Four pairs in 12 levels of a Dirac cone, with a separable coupling

A grain has 12 twofold levels at ε₁, …, ε₁₂ = 0, 0.7, 1.5, 2.8, 6.2, 7.4, 8.2, 8.9, 9.5, 10.1, 10.5, 11. With b_i† creating a pair in level i and n_i = b_i†b_i = 0 or 1, H = Σ 2ε_i n_i − Σ G_ij b_i†b_j, where G_ij = 2·ij/144. Bound the lowest energy E of 8 electrons that are all paired (495 states).

Bounds are rounded outwards (lower ones down, upper ones up). Gaps come from the printed numbers.

The best single filling of four levels gives E ≤ 10 − 5/12 ≤ 9.5834. Second-order perturbation theory lowers that by 0.667²/14.6 + 0.611²/13.9 + 0.556²/13.4 + 0.5²/12.5 + … (32 terms) ≈ 0.264, to 9.319, which the bounds below show to be over E. ⟨H⟩ is linear in the positive matrix P_ij = ⟨b_i†b_j⟩ of trace 4, and a single pair's energies are ≥ −0.04, 1.26, 2.71, 5.10, …, so E ≥ 4·(−0.04) = −0.16. Yang's cap of 4·9/12 = 3 on P's eigenvalues gives E ≥ 3·(−0.04) + 1·1.26 ≥ 1.14.

Projected BCS gives E ≤ 8.9856 and diagonalization gives E ≤ 8.9788, a gain of 0.6046 on the single filling, and gaps are shares of that. Minimizing ⟨H⟩ under more and more conditions that every state obeys (⪰ 0 marks a Gram matrix) gives lower bounds:
(1) P ⪰ 0, ⟨n_i⟩ ≤ 1 and Σ⟨n_i⟩ = 4 (78 moments, 20 ms): E ≥ 6.6494, gap 385%. This optimum has |P(1,2)| = 1.00, above √((1 − ⟨n₁⟩)(1 − ⟨n₂⟩)) = √((1 − 1.00)(1 − 1.00)), which (2) forbids.
(2) Holes, ⟨b_i b_j†⟩ ⪰ 0 (78 moments, 20 ms): E ≥ 8.9609, gap 3.0%.
(3) Positive density matrices for all 66 sets of two levels (144 moments, 0.2 s): E ≥ 8.9609, no gain to these digits.
(4) ⟨n_i n_j⟩ ⪰ 0 and Σ_j ⟨n_i n_j⟩ = 4⟨n_i⟩ (144 moments, 0.1 s): E ≥ 8.9702, gap 1.4%.
(5) The 24 matrices ⟨m b_i†b_j + (1 − m) b_j b_i†⟩ ⪰ 0, with m = n_k or 1 − n_k and i, j ≠ k (144 moments, 0.2 s): E ≥ 8.9702, no gain to these digits.
(6) Both halves of (5) separately, with Σ_(k≠i,j) ⟨n_k b_i†b_j⟩ = 3 P_ij for i ≠ j (804 moments, 0.7 s): E ≥ 8.9734, gap 0.89%.
At (5), dropping (2) gives 8.9657, (3) gives 8.9609 and (4) gives 8.9609.

Some of the moments at some of these optima (uncertified), beside the trial states':
optimum | (1) | (2) | (4) | (6) | projected BCS | diagonalization
⟨n₁⟩ | 1.00 | 1.00 | 1.00 | 1.00 | 1.00 | 1.00
⟨n₂⟩ | 1.00 | 0.99 | 0.99 | 0.99 | 0.99 | 0.99
⟨n₃⟩ | 1.00 | 0.97 | 0.98 | 0.98 | 0.98 | 0.98
⟨n₄⟩ | 0.71 | 0.92 | 0.92 | 0.92 | 0.93 | 0.92
⟨n₅⟩ | 0.04 | 0.02 | 0.01 | 0.01 | 0.01 | 0.01
⟨n₆⟩ | 0.03 | 0.01 | 0.01 | 0.01 | 0.01 | 0.01
⟨n₇⟩ | 0.03 | 0.01 | 0.01 | 0.01 | 0.01 | 0.01
⟨n₈⟩ | 0.03 | 0.01 | 0.01 | 0.01 | 0.01 | 0.01
⟨n₁₂⟩ | 0.04 | 0.02 | 0.02 | 0.02 | 0.02 | 0.02
P(4,1) | 0.84 | 0.01 | 0.01 | 0.01 | 0.01 | 0.01
P(4,3) | 0.84 | 0.04 | 0.04 | 0.04 | 0.04 | 0.04
P(4,5) | 0.16 | 0.10 | 0.11 | 0.10 | 0.09 | 0.10
P(4,6) | 0.15 | 0.09 | 0.09 | 0.09 | 0.09 | 0.09
P(4,12) | 0.18 | 0.10 | 0.10 | 0.10 | 0.10 | 0.10
P's top eigenvalue | 4.00 | 1.12 | 1.11 | 1.11 | 1.10 | 1.11

In all, E is 8.9734 to 8.9788, with the lower bound from step (6), whose own certificate isn't printed. Other sectors are bounded by separate runs of step (6) and of the trial states. A single electron added to level 5 blocks it and brings ε = 6.2, for an energy of 15.2736 to 15.2770, while 4 pairs have 8.9734 to 8.9788 and 5 have 18.4956 to 18.5289. The first minus the mean of the other two, an odd–even difference, is 1.5197 to 1.5425, so an unpaired electron in this level costs energy.